How low can the lattice energy of rigid-ion ScNbS₄ be, over all crystal structures?

Ions are modelled as classical hard spheres with central point charges: Sc³⁺ of radius 0.75 Å, Nb⁵⁺ of radius 0.65 Å and S²⁻ of radius 1.85 Å. Two ions that don't overlap have the energy Z_i Z_j/r, with r in Å, so the unit is e²/(4πε₀ Å), about 14.4 eV. The radii only define a model, which needn't reproduce a real compound. Bound E₀, the infimum of the Ewald energy per formula unit over all periodic arrangements with the composition ScNbS₄, at any density and with any cell.

Bounds are rounded outwards (lower ones down, upper ones up). Gaps come from the printed bounds.

Onsager spreads each charge over its ion's surface. By Newton's theorem no pair energy changes, and the total with the self-energies Z²/(2R) is a nonnegative field energy. So E₀ ≥ −(9/0.75 + 25/0.65 + 16/1.85)/2 ≈ −(12 + 38.4615 + 8.6486)/2 ≥ −29.6. Shells of like sign may overlap, since that only lowers their repulsion. So the cations' shells can grow by δ if the anions' shrink by δ. The best δ solves 9/(0.75 + δ)² + 25/(0.65 + δ)² = 16/(1.85 − δ)², and δ = 0.82 gives E₀ ≥ −(9/1.57 + 25/1.47 + 16/1.03)/2 ≈ −(5.7325 + 17.0068 + 15.534)/2 ≥ −19.14.

The contact distances are Sc–Sc 1.5, Sc–Nb 1.4, Sc–S 2.6, Nb–Nb 1.3, Nb–S 2.5, S–S 3.7, and the radius ratios are 0.41 and 0.35. Each structure type (or its antitype) below has its free parameters tuned within a range and is shrunk until ions touch. Only the nearest shells are listed.
type | S around Sc | S around Nb | touching, to 0.5% | volume (Å³) | E, at most
zircon (c/a = 1.05) | 4 at 2.61, 4 at 3.67 | 4 at 2.50, 4 at 4.62 | Sc–S, Nb–S | 184 | −14.31
TlAlF₄ (c/a = 1.71) | 8 at 4.14, 8 at 5.18 | 6 at 2.62, 16 at 5.85 | S–S | 245 | −13.53
The first is I4₁/amd (origin choice 1) with a = 8.886 and c/a = 1.05, Sc at (0, 0, 0), Nb at (0, 0, 1/2), S at (0, 0.22, 0.333).
The zircon type lies 4.83 above the better smearing bound. No shells overlap in it, so all of that is field energy.

More generally, replace each pair energy by a smooth h_ij(r) that is no larger beyond contact. If the matrix of Fourier transforms ĥ_ij(k) is positive semidefinite, the sum of h over all pairs and self-pairs is a sum of squares over k, so E₀ ≥ −[h_ScSc(0) + h_NbNb(0) + 4h_SS(0)]/2. A semidefinite program takes h_ij as a Gaussian-smoothed pair energy plus a polynomial in r² times a Gaussian, and interval arithmetic verifies it. Its dual is the relaxed optimum, a set of neighbour shells (uncertified, and counted only above 0.02 neighbours) that no crystal need have. Gaps are relative to the best lattice energy found.
method | S touching Sc | S touching Nb | h_ScSc(0), h_NbNb(0), h_SS(0) | lower bound | gap | seconds (per Gaussian width)
ionic radii | – | – | 12.000, 38.462, 2.162 | −29.6 | 107% | –
shifted radii | – | – | 5.732, 17.007, 3.883 | −19.14 | 34% | –
degree 3 | 4.6 | 7.63 | 4.233, 12.338, 3.973 | −16.24 | 13% | 0.5
degree 7 | 4.09 | 6.92 | 4.188, 12.200, 3.782 | −15.76 | 10% | 0.8
degree 15 | 4.06 | 6.83 | 4.206, 12.254, 3.743 | −15.72 | 9.9% | 1.7
degree 23 | 4.06 | 6.83 | 4.206, 12.254, 3.743 | −15.72 | 9.9% | 2.8
So −15.72 ≤ E₀ ≤ −14.31.

nearest shells | relaxed optimum | zircon type
Sc around Sc | 4.36 at 4.79, 4.01 at 5.86 | 4 at 5.02, 8 at 7.83
Nb around Sc | 3.37 at 4.70, 0.63 at 7.53 | 2 at 4.67, 4 at 5.02
S around Sc | 4.06 at 2.60, 13.8 at 5.08 | 4 at 2.61, 4 at 3.67
Nb around Nb | 8.07 at 4.60, 4.28 at 5.64 | 4 at 5.02, 8 at 7.83
S around Nb | 6.83 at 2.50, 24.3 at 4.98 | 4 at 2.50, 4 at 4.62
S around S | 12.4 at 3.70, 11.7 at 5.57 | 2 at 3.84, 6 at 3.91–3.93
Without the hard cores between like charges, the bound falls to −17.14, and the optimum has S–S pairs at 2.74.